A dilute three-dimensional Bose gas with three repulsive steps

Spinless bosons fill space, with ħ = mass = 1 and a pair potential v(r) that is 36 up to r = 0.2, 9 up to r = 0.7, 2.25 up to r = 1 and 0 beyond. We bound the ground-state energy per particle, e, in the thermodynamic limit, at the densities n = 0.00001, n = 0.000001, n = 10⁻¹¹ and n = 2×10⁻¹⁴.

Bounds on e are rounded outwards (lower ones down, upper ones up), and the gaps between them come from the printed numbers. Each k² is rounded down.

Solve ∇²f = vf outwards, with sinh(κr)/r and cosh(κr)/r, κ = √v: κ = 6 gives f′/f = 2.197 at r = 0.2, κ = 3 gives f′/f = 1.697 at r = 0.7 and κ = 1.5 gives f′/f = 1.000 at r = 1. Matching 1 − a/r gives the scattering length a = 1.000/2 = 0.5000. Energies marked * are in units of the dilute limit, 2πna. The mean field would give e* ≤ 3.188.

Dyson's lemma. If −∇²f + vf = k²f has f > 0 and f′ ≥ 0 up to R, then integrating along rays in the other particles' Voronoi cells gives H ≥ k²X/2, where X counts the particles with a neighbour within R. The others form a packing, so their share is at most √2/(nR³) (Hales), and e ≥ k²(1 − share)/2.

From above, take such an f with f′(b) just above 0, scaled to 1 from b on. Its product over pairs has e = (n/2)∫g(v − ½∇²ln f) (Jackson–Feenberg). The bracket is nonnegative, and as f ≤ 1 the pair distribution obeys g ≤ f²/(1 − h)², with h = n∫(1 − f²). So e ≤ e₂/(1 − h)², where e₂ = (n/2)∫(f′² + vf²).

Quantity | n = 0.00001 | n = 0.000001 | n = 10⁻¹¹ | n = 2×10⁻¹⁴
na³ | 1.25×10⁻⁶ | 1.25×10⁻⁷ | 1.25×10⁻¹² | 2.50×10⁻¹⁵
R | 66 | 140 | 7000 | 55000
k² | 0.00000528 | 5.5×10⁻⁷ | 4.37×10⁻¹² | 9.01×10⁻¹⁵
packed share | 0.492 | 0.515 | 0.412 | 0.425
e* ≥ | 0.0426 | 0.0424 | 0.0408 | 0.0412
b | 20 | 50 | 2000 | 20000
h | 0.00510 | 0.00316 | 0.0000504 | 0.0000101
e₂* | 1.0308 | 1.0121 | 1.0003 | 1.0000
e* ≤ | 1.0414 | 1.0186 | 1.0005 | 1.0001

Cells (Lieb–Yngvason). In Neumann cells of side ℓ, keep a share η of the kinetic energy, with gap Δ = ηπ²/(2ℓ²), and turn the rest into UX, with U = (1 − η)k²/2. In the constant state |0⟩ of p particles, let q be the chance that a pair is within R, and q₀ ≤ 1 its value without walls. Then ⟨X⟩ ≥ x = p(q/q₀)(1 − (1 − q₀)^(p−1)), and counting pairs gives ⟨X²⟩/⟨X⟩ ≤ w = min(p, p(p − 1)q[2 + (p − 2)(4q₀ + (p − 3)q)]/x). Since X ≥ X|0⟩⟨0|X/⟨X⟩, the cell's energy Eₚ is at least the smaller root of E² − (Δ + Uw)E + ΔUx, and E₁ = 0. If Eₚ ≥ μp − c up to a p at which Eₚ ≥ μp, superadditivity extends that to all p, and e ≥ μ − c/(nℓ³). The tables show a few p, and their x, w and Eₚ* use unrounded inputs.

n = 0.00001: ℓ = 67, R = 22, k² = 0.000146 and η = 0.34 give Δ* = 11.9, U* = 1.53 and q = 0.09941. Take μ* = 0.4011.
p | 2 | 6 | 10
x | 0.1988 | 2.220 | 5.123
w | 2.000 | 6.000 | 10.00
Eₚ* | 0.2465 | 2.136 | 4.028
Eₚ* − μ*p | −0.5557 | −0.2706 | 0.017
The worst of all p ≤ 10 is p = 2, so e* ≥ 0.4011 − 0.5557/3.00763, which certifies 0.216.

n = 0.000001: ℓ = 160, R = 44, k² = 0.0000179 and η = 0.34 give Δ* = 20.9, U* = 1.88 and q = 0.06261. Take μ* = 0.4838.
p | 2 | 3 | 10 | 16
x | 0.1252 | 0.3593 | 4.022 | 8.569
w | 2.000 | 2.455 | 10.00 | 16.00
Eₚ* | 0.2011 | 0.5657 | 4.485 | 7.788
Eₚ* − μ*p | −0.7665 | −0.8857 | −0.353 | 0.0472
The worst of all p ≤ 16 is p = 3, so e* ≥ 0.4838 − 0.8857/4.096, which certifies 0.267.

n = 10⁻¹¹: ℓ = 12000, R = 1400, k² = 5.47×10⁻¹⁰ and η = 0.12 give Δ* = 131, U* = 7.66 and q = 0.005813. Take μ* = 1.1077.
p | 2 | 8 | 16 | 31 | 45
x | 0.01163 | 0.3191 | 1.332 | 4.915 | 10.01
w | 2.000 | 2.381 | 3.593 | 8.239 | 15.69
Eₚ* | 0.079772 | 2.1773 | 8.9347 | 30.064 | 49.864
Eₚ* − μ*p | −2.135628 | −6.6843 | −8.7885 | −4.2747 | 0.0175
The worst of all p ≤ 45 is p = 16, so e* ≥ 1.1077 − 8.7885/17.28, which certifies 0.599.

n = 2×10⁻¹⁴: ℓ = 120000, R = 9300, k² = 1.86×10⁻¹² and η = 0.075 give Δ* = 409, U* = 13.7 and q = 0.001784. Take μ* = 1.453.
p | 2 | 17 | 35 | 74 | 112
x | 0.003569 | 0.4783 | 2.056 | 8.992 | 19.96
w | 2.000 | 2.528 | 4.276 | 12.52 | 26.95
Eₚ* | 0.04579 | 6.122 | 26.08 | 106.2 | 190.2
Eₚ* − μ*p | −2.86021 | −18.579 | −24.775 | −1.322 | 27.464
The worst of all p ≤ 112 is p = 35, so e* ≥ 1.453 − 24.775/34.56, which certifies 0.736.

Result | n = 0.00001 | n = 0.000001 | n = 10⁻¹¹ | n = 2×10⁻¹⁴
e* ≥, cells reoptimized for Temple's Ux(Δ − Uw)/(Δ − Ux) | 0.186 | 0.238 | 0.590 | 0.731
best gap/upper bound | 79% | 74% | 40% | 26%